Three proposed lower bounds for BeHe⁵⁺ at R = 1.1

In atomic units and in the continuum, h = −∇²/2 − 4/r₁ − 2/r₂, with the centres fixed 1.1 apart. E is its lowest level.
Test these claims.
(a) The 1s orbital of the first centre is that atom's exact ground state, so perturbing it to first order gives E ≥ −8 − 2·(1 − 5.4·e^(−8.8))/1.1.
(b) Give the centres 3/5 and 2/5 of the kinetic energy: E ≥ −8/(3/5) − 2/(2/5).
(c) By Teller's theorem the total energy, with the repulsion 8/1.1, is at least that of the separated parts, so E ≥ −8 − 8/1.1.

Final and intermediate bounds are rounded outwards (lower ones down, upper ones up) unless marked otherwise, with their coefficients and those of P rounded in the safe direction. Gaps come from the printed bounds.

1. A bound that holds. Put ξ = (r₁ + r₂)/1.1, η = (r₂ − r₁)/1.1, x = (1 − η)/2 and ψ = (ξ + c)^σ·e^(βη − pξ)P(x), with σ = 6.6/(2p) − 1. Then hψ/ψ + 2p²/1.1² = (GP/P − f)/(2r₁r₂), where y = 1/(ξ + c),
f = σ[2pc + σ + 1 − 2(p(c² − 1) + cσ)y + (σ − 1)(c² − 1)y²] and GP = x(1 − x)(4(p² − β²)P + 4βP′ − P″) + (1 − 2x)((2β − 2.2)P − P′).
By Barta's inequality, P > 0 and GP ≥ P·max f prove that h is at least −2p²/R², with R the distance between the centres. P comes from the power series, and a polynomial is nonnegative on [0, 1] if its coefficients' running sums are.
At p = 2.46, σ = 6.6/4.92 − 1 ≈ 0.34146, and c = 0.9 gives f ≤ 1.971 + 0.110y + 0.043y² ≤ 2.041 for 0 < y ≤ 1/1.9.
With β = 2, P = 1 − 0.25x + 0.54x² + 0.48x³ + 0.82x⁴ + 1.14x⁵ + 1.48x⁶ has GP − 2.041P = 0.009 + 0.00665x + 0.07186x² − 0.056624x³ + 0.201996x⁴ − 0.156564x⁵ + 85.765368x⁶ − 73.577824x⁷ − 12.145472x⁸, with running sums 0.009, 0.01565, 0.08751, 0.030886, 0.232882, 0.076318, 85.841686, 12.263862, 0.11839.
So E ≥ −2·2.46²/1.1² ≥ −10.003.

2. A trial state. Take e^(−2.3ξ)Y with Y = 1 + 1.7η + 2η² + 2η³ + η⁴. The volume element is (ξ² − η²)dξ dη. So for charges Z₁ and Z₂ and a decay rate w in ξ, ⟨h⟩ = 2⟨w²(ξ² − 1) + (1 − η²)Y′²/Y² − R(Z₁ + Z₂)ξ − R(Z₁ − Z₂)η⟩/(R²⟨ξ² − η²⟩), with separate averages over ξ and η. The weight e^(−4.6ξ) on ξ > 1 gives ⟨ξ⟩ = 28/23 and ⟨ξ²⟩ = 809/529. Also
Y² = 1 + 3.4η + 6.89η² + 10.8η³ + 12.8η⁴ + 11.4η⁵ + 8η⁶ + 4η⁷ + η⁸ and (1 − η²)Y′² = 2.89 + 13.6η + 33.51η² + 48η³ + 31.6η⁴ − 13.6η⁵ − 52η⁶ − 48η⁷ − 16η⁸.
The weight Y² has mean 44797/6300 on |η| < 1, and gives ⟨η⟩ = 33808/44797, ⟨η²⟩ ≈ 0.63563 and ⟨(1 − η²)Y′²/Y²⟩ = 70394/44797. So
⟨h⟩ ≈ 2(2.3²·0.5293 + 1.5714 − 6.6·1.2174 − 2.2·0.75469)/(1.1²(1.5293 − 0.63563)), and ⟨h⟩ ≤ −9.846.

3. The claims.
(a) comes to −9.817 (rounded down), and is false: the trial state lies at least 0.029 below it. E is concave in the second charge, so its tangent is an upper bound.
(b) comes to −18.334 (rounded down), and is sound. The best share for the first is 2/3, which gives −18.
(c) comes to −15.272 (rounded up). That's true, as E ≥ −10.003, but the argument fails. Teller's theorem is about the Thomas–Fermi functional, not the Schrödinger equation.

Result: −10.003 ≤ E ≤ −9.846. Relative to the trial state's total binding, 9.846, the gaps are 1.6% (local energy) and 86.2% (claim (b)).